Grand potential of free fermions on the square-kagome lattice with two types of bond at T = 1

The infinite square-kagome lattice has sites A to F in each cell (r₁,r₂). With a bare letter meaning cell 0, the bonds of type 1 are the translates of A–C, A–F(0,−1), B–C(1,0), B–F(0,−1), C–D, C–E(−1,0), D–F and E–F; those of type 2 are the translates of A–B, A–D, B–E and D–E. Spinless fermions hop with the one-particle matrix h, whose elements are −3 on type 1 and −1 on type 2, with site energies 2 on A, B, D, E and 0 on C, F measured from the chemical potential. With Boltzmann's constant 1, bound W = 2/3 − T ln 2 − Ω, where Ω is the grand potential per site.

Bounds are rounded outwards (lower ones down, upper ones up), and the gaps between them come from the printed numbers.

Over h's eigenvalues ε, Ω = ⟨ε⟩/2 − T⟨ln 2cosh(ε/2T)⟩. So W is the mean of g(x) = ln cosh((1/2)√x) over the spectrum of x = h². As a sum of T ln(1 + x/ν²) over Matsubara frequencies ν, g has derivatives of alternating sign. The absolute entries of h map the site weights (6, 6, 7, 6, 6, 7) to (66, 66, 72, 66, 66, 72), at most 11 times as much, so x ≤ 121.

Summing the squares in a row of hᵏ gives the diagonal of h²ᵏ.
At A, B, D and E, h²: 2×3² + 2² + 2×1² = 24; h⁴: 24² + 4×9² + 2×5² + 4×3² + 2² = 990; h⁶: 2×141² + 56² + 4×27² + 24² + 2×21² + 4×18² + 2×16² + 8×9² = 49728.
At C and F, h²: 4×3² = 36; h⁴: 36² + 4×9² + 8×3² = 1692; h⁶: 4×141² + 36² + 8×27² + 4×21² + 2×18² = 89064.

For k = 0, 1, …, the moments mₖ = ⟨xᵏ⟩ begin 1, 28, 1224, 62840, 3496216, 203864208, 12264778304, 755020791280. The means of (121 − x)xᵏ begin 93, 2164, 85264, 4107424, 219177928, 12402790864.

A Gauss, Radau or Lobatto rule replaces the spectrum by a few weighted nodes with the same moments up to order K, fixing none, one or both ends of x's range as nodes. The others are the roots of a polynomial that is orthogonal under the weight which vanishes at those ends. The rule integrates a Hermite interpolant of g, whose remainder has one sign, so rules with a node at 0 give lower bounds and the others upper bounds.
K = 1: Lobatto gives (93/121) g(0) + (28/121) g(121), so W ≥ 1.112.
   Gauss gives g(28), so W ≤ 1.958.
K = 2: Radau gives (55/153) g(0) + (98/153) g(306/7), so W ≥ 1.674.
   Radau gives 0.9516 g(2164/93) + (440/9089) g(121) ≈ 1.643 + 0.233, so W ≤ 1.876.
K = 3: Lobatto gives 0.3147 g(0) + 0.673077 g(39.4011) + 0.012232 g(121) ≈ 0 + 1.64718 + 0.05880, so W ≥ 1.705.
   Gauss, from the roots of 55x² − 3571x + 32668, gives 0.60407 g(11.018) + 0.3959 g(53.91) ≈ 0.6053 + 1.1793, so W ≤ 1.785.
K = 4: Radau, from the roots of 8167x² − 655559x + 10328212, gives 0.1906 g(0) + 0.5252 g(21.53) + 0.2842 g(58.74) ≈ 0 + 0.859 + 0.892, so W ≥ 1.751.
   Radau, from the roots of 101458x² − 6171223x + 50578620, gives 0.5626 g(9.763) + 0.4349 g(51.06) + 0.002495 g(121) ≈ 0.513 + 1.253 + 0.012, so W ≤ 1.778.
K = 5: Lobatto, from the roots of x² − 76.6663x + 1122.67, gives 0.1750 g(0) + 0.51085 g(19.712) + 0.31364 g(56.955) + 0.0005543 g(121) ≈ 0 + 0.7859 + 0.9663 + 0.0027, so W ≥ 1.754.
   Gauss, from the roots of 984484x³ − 97550153x² + 2447871241x − 11003982036, gives 0.3874 g(5.727) + 0.3997 g(31.61) + 0.2129 g(61.76) ≈ 0.229 + 0.848 + 0.689, so W ≤ 1.766.

Gaps are relative to the last row's midpoint, W ≈ 1.76, and some odd K are skipped.
K | W ≥ | W ≤ | gap/W
6 | 1.7598 | 1.7646 | 0.27%
7 | 1.7603 | 1.7624 | 0.12%
8 | 1.76134 | 1.76215 | 0.046%
10 | 1.76168 | 1.76182 | 0.0080%
12 | 1.761731 | 1.761761 | 0.0017%
14 | 1.7617387 | 1.7617446 | 0.00034%
16 | 1.7617402 | 1.7617414 | 6.8×10⁻⁵%
These rules and 20 exact moments took 0.3 s. The high-temperature series begins 7/2 − 51/8 + 1571/72 − 7429459/80640 ≈ −73.19, with growing terms. Over a range of T, K = 8 gives:
T | W ≥ | W ≤
4 | 0.792340 | 0.792341
2 | 1.296770 | 1.296777
1 | 1.76134 | 1.76215
1/2 | 2.0576 | 2.0665
1/4 | 2.213 | 2.236

Now reverse the hopping's sign on the B–C(1,0) and A–B bonds.
At A and E, h²: 2×3² + 2² + 2×1² = 24; h⁴: 24² + 13² + 5×9² + 5² + 3×3² = 1202; h⁶: 165² + 141² + 92² + 86² + 39² + 5×36² + 4×27² + 15² + 14² + 8×9² = 74952.
At B, h²: 2×3² + 2² + 2×1² = 24; h⁴: 24² + 2×13² + 6×9² + 2×3² = 1418; h⁶: 2×165² + 128² + 2×86² + 2×39² + 4×36² + 4×27² + 8×9² = 97416.
At C and F, h²: 4×3² = 36; h⁴: 36² + 6×9² + 6×3² = 1836; h⁶: 2×165² + 2×141² + 72² + 2×39² + 36² + 8×27² + 4×18² + 2×15² = 111312.
At D, h²: 2×3² + 2² + 2×1² = 24; h⁴: 24² + 4×9² + 2×5² + 4×3² = 986; h⁶: 2×141² + 56² + 4×36² + 4×27² + 2×15² + 2×14² + 8×9² = 52488.
The moments become 1, 28, 4240/3, 87072, 17766536/3, 426600008, …, first differing at m₂. With the same K for both models, it takes K = 4 to prove that this raises Ω, by W ≤ 1.722 against the old bound, W ≥ 1.751.